3-state Potts model on the trillium lattice, with J₁ and J₂

The infinite trillium lattice has sites (2,1,−1), (0,0,0), (−1,2,1), (1,−1,2), repeated with periods (4,0,0), (0,4,0) and (0,0,4), with metric R² = x² + y² + z². Each site has one of 3 colours s, and H = Σ J δ(sᵢ, sⱼ), counting each pair once, with couplings labelled by symmetry class.

class | R² | example | pairs per site
1 | 6 | (2,1,−1) to (0,0,0) | 3
2 | 14 | (0,0,0) to (3,2,1) | 6

Bound the ground-state energy per site, E₀, for (J₁, J₂) = (−5, 2), (3, −2) and (1, 1).

With spatial averages P = ⟨δ(sᵢ, sⱼ)⟩, the energy per site is E = 3J₁P₁ + 6J₂P₂. An inequality that holds in every state of a small cluster can be averaged over all the cluster's symmetry images. That makes it a linear constraint on these moments in any configuration, periodic or not. Below, a, b, c, … are the values on a cluster's sites, in order, and brackets give the classes of their pairs. Each step adds a constraint that the last optimum violates, and minimizes E again. The steps were picked from a wider search, with the final certificate known.

For (−5, 2), E = −15P₁ + 12P₂. Term by term, E ≥ −15 at the moments (P₁, P₂) = (1, 0).
On the triangle a (2,1,−1), b (0,0,0), c (−1,2,1) [ab, bc in class 1; ac in 2], weights 1, −1, 1 give ⟨Σ N²⟩ = 3 − 4P₁ + 2P₂ ≥ 1, or L₁ = 1 − 2P₁ + P₂ ≥ 0. Here N is the total weight of the sites of one colour, and 3 integers with a given sum have the least Σ N² when as equal as possible. It was −1 at the last optimum; now linear programming gives E ≥ −15/2 at (1/2, 0).
On the tetrahedron a (2,1,−1), b (0,0,0), c (−1,2,1), d (1,−1,2) [ab, bc, bd in 1; ac, ad, cd in 2], weights 1, −1, 1, 1 give ⟨Σ N²⟩ = 4 − 6P₁ + 6P₂ ≥ 1+1, or L₂ = 1 − 3P₁ + 3P₂ ≥ 0. It was −1/2; now E ≥ −6 at (2/3, 1/3).
The certificate is E + 6 = 3L₁ + 3L₂, in which no term is negative. From above, a search of periodic cells suggests colour 1 where y + z ≡ 0, 3, 5 mod 8; otherwise colour 2 (8-site cell). Per cell 16 of 24 and 16 of 48 pairs are alike, which matches the optimum, so E₀ = −6.
Relative to the ordering energy (a uniformly random configuration’s energy minus this one’s), −1 + 6 = 5, the gap went 180%, 30%, 0, and dropping one constraint reopens it to 20% (L₁) or 30% (L₂). For general couplings the multipliers are −3J₁ − 6J₂ on L₁ and J₁ + 4J₂ on L₂. Varying J₂ alone, the proof holds for 5/4 ≤ J₂ ≤ 5/2. Below 5/4 the structure is beaten by colour 1 everywhere, with moments (1, 1). Above 5/2 it is beaten by colour 1 where y + z ≡ 1, 7 mod 8; colour 2 for 4; otherwise colour 3 (8-site cell), with moments (1/2, 1/6).

For (3, −2), E = 9P₁ − 12P₂. With L₁ and L₂, E ≥ −12 at (0, 1).
On (0,0,0), (3,2,1), (1,3,2) [bc in 1; ab, ac in 2], weights −1, 1, 1 give ⟨Σ N²⟩ = 3 + 2P₁ − 4P₂ ≥ 1, or L₃ = 1 + P₁ − 2P₂ ≥ 0. It was −1; now E ≥ −6 at (0, 1/2).
On the tetrahedron a (0,0,0), b (3,2,1), c (1,3,2), d (2,1,3) [bc, bd, cd in 1; ab, ac, ad in 2], weights −1, 1, 1, 1 give ⟨Σ N²⟩ = 4 + 6P₁ − 6P₂ ≥ 1+1, or L₄ = 1 + 3P₁ − 3P₂ ≥ 0. It was −1/2; now E ≥ −5 at (1/3, 2/3).
The certificate is E + 5 = 3L₃ + 2L₄. Take colour 1 where 2x + y + z ≡ 0, 5, 7 mod 8; otherwise colour 2 (8-site cell). Per cell 8 of 24 and 32 of 48 pairs are alike, which matches the optimum, so E₀ = −5.
Relative to the ordering energy, −1 + 5 = 4, the gap went 175%, 25%, 0, and dropping one constraint reopens it to 25% (L₃) or 25% (L₄). As P₁ = 1/3 − L₃ + (2/3)L₄, any configuration within ε of E₀ has 1/3 − (1/3)ε ≤ P₁ ≤ 1/3 + (1/3)ε.

For (1, 1), E = 3P₁ + 6P₂. With L₁ to L₄, E ≥ 0 at (0, 0).
On the sites of L₄, unit weights give ⟨Σ N²⟩ = 4 + 6P₁ + 6P₂ ≥ 4+1+1, or L₅ = −1 + 3P₁ + 3P₂ ≥ 0. It was −1; now E ≥ 1 at (1/3, 0).
On the tetrahedron a (2,1,−1), b (0,0,0), c (3,−2,1), d (1,3,2) [ab in 1; ac, ad, bc, bd in 2; cd in a further class 5, with R² = 30], unit weights give ⟨Σ N²⟩ = 4 + 2P₁ + 8P₂ + 2P₅ ≥ 4+1+1, or −1 + P₁ + 4P₂ + P₅ ≥ 0. On a (0,0,0), b (4,0,0), c (−1,−2,1), d (3,−2,1), e (1,3,2), f (2,1,3) [ac, bd, ef in 1; ad, ae, af, bf, df in 2; ab, cd in a further class 3, with R² = 16; be, cf in a further class 4, with R² = 22; bc, ce, de in 5], weights 1, 1, −1, 1, 1, 1 give ⟨Σ N²⟩ = 6 + 2P₁ + 10P₂ − 2P₅ ≥ 4+1+1, or P₁ + 5P₂ − P₅ ≥ 0. Adding these two cancels P₅ and leaves L₆ = −1 + 2P₁ + 9P₂ ≥ 0. It was −1/3; now E ≥ 8/7 at (2/7, 1/21).
On a cluster of 9 sites, optimized weights (not listed), checked on all 3⁹ states, give L₇ = −47 + 123P₁ + 221P₂ ≥ 0. It was −4/3; now E ≥ 156/133 at (202/665, 29/665).
The certificate is E − 156/133 = (15/133)L₆ + (3/133)L₇. Take colour 1 at (1,3,−6), (1,3,−2), (1,−9,2), (1,−5,2), (1,−1,2), (1,3,2); colour 2 at (2,1,−9), (2,1,−5), (2,1,−1), (0,0,0), (0,4,0), (−5,−2,1), (−1,−2,1), (3,10,1), (0,0,4); otherwise colour 3, with periods (4,0,4), (0,4,4), (8,8,−8) (24-site cell). Per cell 18 of 72 and 12 of 144 pairs are alike, and the moments are (1/4, 1/12), so 156/133 ≤ E₀ ≤ 5/4. The gap, (15/133)·(1/4) + (3/133)·(13/6) = 41/532, comes from L₆ = 1/4 and L₇ = 13/6. The search did not close it.
Relative to the ordering energy, 3 − 5/4 = 7/4, the gap went 71%, 14%, 6.1%, 4.4%, and dropping one constraint widens it to 5.3% (L₆) or 6.1% (L₇). The simpler choice of colour 1 where z ≡ 2, 6, 10, 14 mod 16; colour 2 for 0, 1, 5, 7, 11, 12; otherwise colour 3 (16-site cell) has moments (5/24, 1/8), so the certificate's nonzero terms are L₆ = 13/24 and L₇ = 25/4, and it lies (15/133)·(13/24) + (3/133)·(25/4) = 215/1064 above the lower bound.

The searches whose results were kept took 0.7 s.